Is there a bond in the 14rπ state of LiH³⁺?

An electron in ℝ³ has H = −½Δ − 3/r_A − 1/r_B in atomic units, with A and B fixed R apart. In ξ = (r_A+r_B)/R and η = (r_B−r_A)/R, the level that becomes 14r in the united atom, 14rπ, has axial angular momentum m = 1, no node in ξ and 12 nodes in η. With its energy E(R), does W = E + 3/R have a well, or dip under its limit at infinite R?

Bounds are rounded outwards (lower ones down, upper ones up), with the well's depth rounded down and distances after "good to" up. The percentage comes from the printed numbers.

The levels 2pπ, 3dπ, … differ only in η nodes and never cross. At large R the first 12 go to A's n = 2 to 11 and B's n = 2 to 3, so 14rπ ends at −1/32 on B (in a tie B's state is lower, as it feels the larger neighbour), with n = 4 and parabolic numbers n₁ = 0, n₂ = 2. There W ≈ −1/32 − 36/R² − 216/R³ (uncertified), which attracts at long range through the n = 4 state's dipole in the field of charge 3.

With E = −2p²/R², 2r_Ar_B(H−E) is the sum of X = −∂(ξ²−1)∂ + 1/(ξ²−1) + p²(ξ²−1) − 4Rξ on ξ > 1 and Y = −∂(1−η²)∂ + 1/(1−η²) + p²(1−η²) − 2Rη on |η| < 1. X's lowest eigenvalue α and Y's 13th β grow with p and cancel at the level, so 14rπ lies above a trial energy exactly when α + β > 0 there. On Laguerre and Legendre series, X and Y are diagonal plus a sum of squares. Dropping the squares beyond a cut gives exact floors under α and β, and zeroing the coefficients beyond it gives ceilings.
An uncertified scan of the curve suggests three distances, and their energies the trial value W = −0.0279, where p² = 1.5R + 0.01395R²:
R = 100, p² ≈ 289.50: α ≥ −358 and β ≥ 361, so α + β ≥ 3.
R = 110, p² ≈ 333.80: α ≤ −393.08 and β ≤ 392.89, so α + β ≤ −0.19.
R = 120, p² ≈ 380.88: α ≥ −428.5 and β ≥ 428.8, so α + β ≥ 0.3.
So W is under −0.0279 at 110 but above it at 100 and 120, and has a minimum between. Shorter cuts at N Laguerre and L Legendre terms show how many that takes:
N | L | W(100) ≥ | W(110) ≤ | W(120) ≥ | well? | time
3 | 20 | −0.036007 | −0.025266 | −0.052245 | undecided | 10 ms
3 | 23 | −0.028310 | −0.027275 | −0.034253 | undecided | 9 ms
3 | 26 | −0.027275 | −0.027882 | −0.028432 | undecided | 10 ms
3 | 29 | −0.027197 | −0.027936 | −0.027941 | undecided | 20 ms
4 | 29 | −0.027008 | −0.027939 | −0.027866 | yes | 10 ms
4 | 32 | −0.027007 | −0.027940 | −0.027846 | yes | 10 ms

Closer triples narrow it. W(114) is at least 6.2×10⁻⁶ under W(112) and 2.5×10⁻⁵ under W(116). W(113.4) is at least 9.5×10⁻⁸ under W(113.2) and 2.3×10⁻⁷ under W(113.6). W(113.36) is at least 1.1×10⁻⁹ under W(113.34) and 2.2×10⁻⁹ under W(113.38). So a minimum lies within 0.02 of 113.36, where W ≤ −0.027992.

Here are more enclosures along 14rπ. The kinetic energy T, and W's slope, which the virial theorem gives as −(W+T)/R from unrounded values, are uncertified.
R | E | W + 1/32 | T | slope
68 | [−0.0544, −0.0543] | [0.0209, 0.0211] | 0.0796 | −0.0010
91 | [−0.05783, −0.05782] | [0.00638, 0.00640] | 0.0542 | −0.00032
114 | [−0.05431, −0.05430] | [0.00325, 0.00327] | 0.0274 | 5.2×10⁻⁶
139 | [−0.04883, −0.04882] | [0.00400, 0.00402] | 0.0271 | 1.4×10⁻⁶
180 | [−0.04493, −0.04492] | [0.00298, 0.00300] | 0.0339 | −3.2×10⁻⁵
280 | [−0.04154, −0.04153] | [0.00042, 0.00044] | 0.0362 | −1.9×10⁻⁵

To cover the gaps between these points, note that the product RE falls as R grows, with slope −T. So a floor under E at R keeps W ≥ −0.0286 inwards as far as (RE + 3)/(−0.0286):
E(139) ≥ −0.0489 gives RW ≥ −3.7971, good to 132.8.
E(132.8) ≥ −0.05 gives RW ≥ −3.64, good to 127.3.
E(127.3) ≥ −0.0511 gives RW ≥ −3.50503, good to 122.6.
E(122.6) ≥ −0.05221 gives RW ≥ −3.400946, good to 119.
E(119) ≥ −0.0531 gives RW ≥ −3.3189, good to 116.1.
E(116.1) ≥ −0.05381 gives RW ≥ −3.247341, good to 113.6.
E(113.6) ≥ −0.05441 gives RW ≥ −3.180976, good to 111.3.
E(111.3) ≥ −0.05493 gives RW ≥ −3.113709, good to 108.9.
E(108.9) ≥ −0.05545 gives RW ≥ −3.038505, good to 106.3.
E(106.3) ≥ −0.05597 gives RW ≥ −2.949611, good to 103.2.
E(103.2) ≥ −0.0566 gives RW ≥ −2.84112, good to 99.4.
E(99.4) ≥ −0.0571 gives RW ≥ −2.67574, good to 93.6.
E(93.6) ≥ −0.0577 gives RW ≥ −2.40072, good to 84.
E(84) ≥ −0.0578 gives RW ≥ −1.8552, good to 65.
E(65) ≥ −0.0533 gives RW ≥ −0.4645, good to 17.
E(17) ≥ −0.0414 gives RW ≥ 2.2962, good to 0.
That is 16 steps. W ≥ −0.0281 takes 39 steps (0.5 s). W ≥ −0.02801 takes 95 steps (1.4 s).

So the least W for R ≤ 139 is in [−0.02801, −0.027992], a gap of 2.4% of the depth 0.000747 that comes next. Leaving the well outwards costs at least 0.000747 hartree, as W(139) ≥ −0.027245. Its bottom is at least 0.0032 above −1/32, so this well is only metastable. The attractive tail suggests another, shallow well beyond R = 280, which isn't examined here.